36 particles with the Riesz repulsion 1/r⁶ in a periodic 2D cell

36 identical classical particles lie in a periodic cell of area 36, which is a 60° rhombus. They and their images interact by v(r) = 1/r⁶. Enclose e₀, the least value of the energy per particle e.

Bounds, including the one on the difference from the infinite crystal, are rounded outwards (lower ones down, upper ones up). Gaps come from the printed bounds.

The edges are 6.447, 6.447, and the wave exp(2πik·x) with indices (n₁ n₂) has k² = q/31.177, where q = n₁² + n₂² − n₁n₂. Take Ewald's split v = s + w with s = ∫ exp(−τr²) τ² dτ/Γ(3) over τ > π, and let a hat denote the Fourier transform. Then e = b + ½ Σ s(r) + ½ Σ m ŵ(k). The first sum is over a particle's partners and images, averaged over particles, and the second over k ≠ 0, with m = |Σ exp(2πik·x)|²/1296. The constant is b = [ŵ(0) − w(0)]/2 = 1.2919282. Both sums are nonnegative, so e₀ ≥ 1.291.

A Bravais lattice fits if its reciprocal basis has integer indices with determinant ±36. The best found are:
basis | q | first three r (partners) | ½ Σ s | ½ Σ m ŵ | e, at most
(6 0) (0 6) | 36, 36 | 1.075 (6), 1.861 (6), 2.149 (6) | 0.5805543 | 0.1981458 | 2.0706283
(1 6) (6 0) | 31, 36 | 0.997 (2), 1.075 (2), 1.174 (2) | 0.6703 | 0.2148 | 2.178
(2 −4) (7 4) | 28, 37 | 0.948 (2), 1.089 (2), 1.254 (2) | 0.8431 | 0.2451 | 2.381
(2 6) (6 0) | 28, 36 | 0.948 (2), 1.075 (2), 1.291 (2) | 0.859 | 0.249 | 2.400
None of 304 numerical descents beats the first.

Following Delsarte and Yudin, move a function g(x) = Σ g_k cos(2πk·x)/36 from the first sum to the second. Both stay nonnegative if g lies below s summed over images and g_k ≥ −ŵ(k), and the bound rises by [g₀ − g(0)]/2. Linear programs find g, and Taylor bounds on boxes prove the inequality. Gaps are relative to the 0.779 between b and the upper bound. Unused waves have g_k = 0, so their ½ Σ m ŵ is dropped, which is listed for the best trial on the same scale. The relaxed (dual) optimum can give an unused wave an impossible m ≤ −0.002, and the first with k² < 5.5 is named.
q up to | waves | lower bound | gap | dropped | violated | seconds
9 | 36 | 1.395 | 87% | 25% | m(4 2) = −0.24 | 0.2
19 | 72 | 1.692 | 49% | 25% | m(5 4) = −0.27 | 0.2
31 | 120 | 1.855 | 28% | 25% | m(7 6) = −0.0084 | 0.2
67 | 252 | 2.06884 | 0.23% | under 0.1% | m(9 8) = −0.055 | 0.8 (second of two passes)
103 | 378 | 2.0705617 | 0.0085% | under 0.1% | – | 0.3 (second of two passes)
157 | 582 | 2.0706268 | 0.00019% | under 0.1% | – | 0.4 (second of two passes)
So 2.0706268 ≤ e₀ ≤ 2.0706283. The smallest gaps also reflect the solver's tolerance, which tightens from row to row.

Some waves of the best certificate, with m averaged over those related by symmetry (uncertified; 0 means zero within the solvers' tolerance):
indices | number | q | k | ŵ | ŵ + g_k | m, relaxed | m, trial
(1 1) | 6 | 1 | 0.179 | 6.45 | 10.4 | 0 | 0
(2 1) | 6 | 3 | 0.310 | 4.63 | 7.71 | 0 | 0
(2 2) | 6 | 4 | 0.358 | 3.97 | 6.67 | 0 | 0
(4 2) | 6 | 12 | 0.620 | 1.29 | 1.98 | 0 | 0
(4 3) | 12 | 13 | 0.646 | 1.13 | 1.69 | 0 | 0
(4 4) | 6 | 16 | 0.716 | 0.762 | 1.00 | 0 | 0
(5 3) | 12 | 19 | 0.781 | 0.520 | 0.526 | 0 | 0
(5 4) | 12 | 21 | 0.821 | 0.404 | 0.353 | 0 | 0
(5 5) | 6 | 25 | 0.895 | 0.247 | 0.128 | 0 | 0
(6 3) | 6 | 27 | 0.931 | 0.193 | 0.026 | 0 | 0
(6 4) | 12 | 28 | 0.948 | 0.171 | 0.019 | 0 | 0
(6 5) | 12 | 31 | 0.997 | 0.120 | 3.4×10⁻⁵ | 0 | 0
(6 6) | 6 | 36 | 1.075 | 0.0660 | 0 | 1 | 1
(7 4) | 12 | 37 | 1.089 | 0.0587 | 1.3×10⁻⁵ | 0 | 0
(7 5) | 12 | 39 | 1.118 | 0.0464 | 2.8×10⁻⁵ | 0 | 0
(7 6) | 12 | 43 | 1.174 | 0.0292 | 0.0042 | 0 | 0
(8 4) | 6 | 48 | 1.241 | 0.0164 | 0.040 | 0 | 0
(7 7) | 6 | 49 | 1.254 | 0.0146 | 0.029 | 0 | 0
(8 5) | 12 | 49 | 1.254 | 0.0146 | 0.049 | 0 | 0
(8 6) | 12 | 52 | 1.291 | 0.0104 | 0.042 | 0 | 0

The infinite triangular crystal has e = 2.0706283. The trial matches that, and nothing in this cell is more than 1.5×10⁻⁶ lower.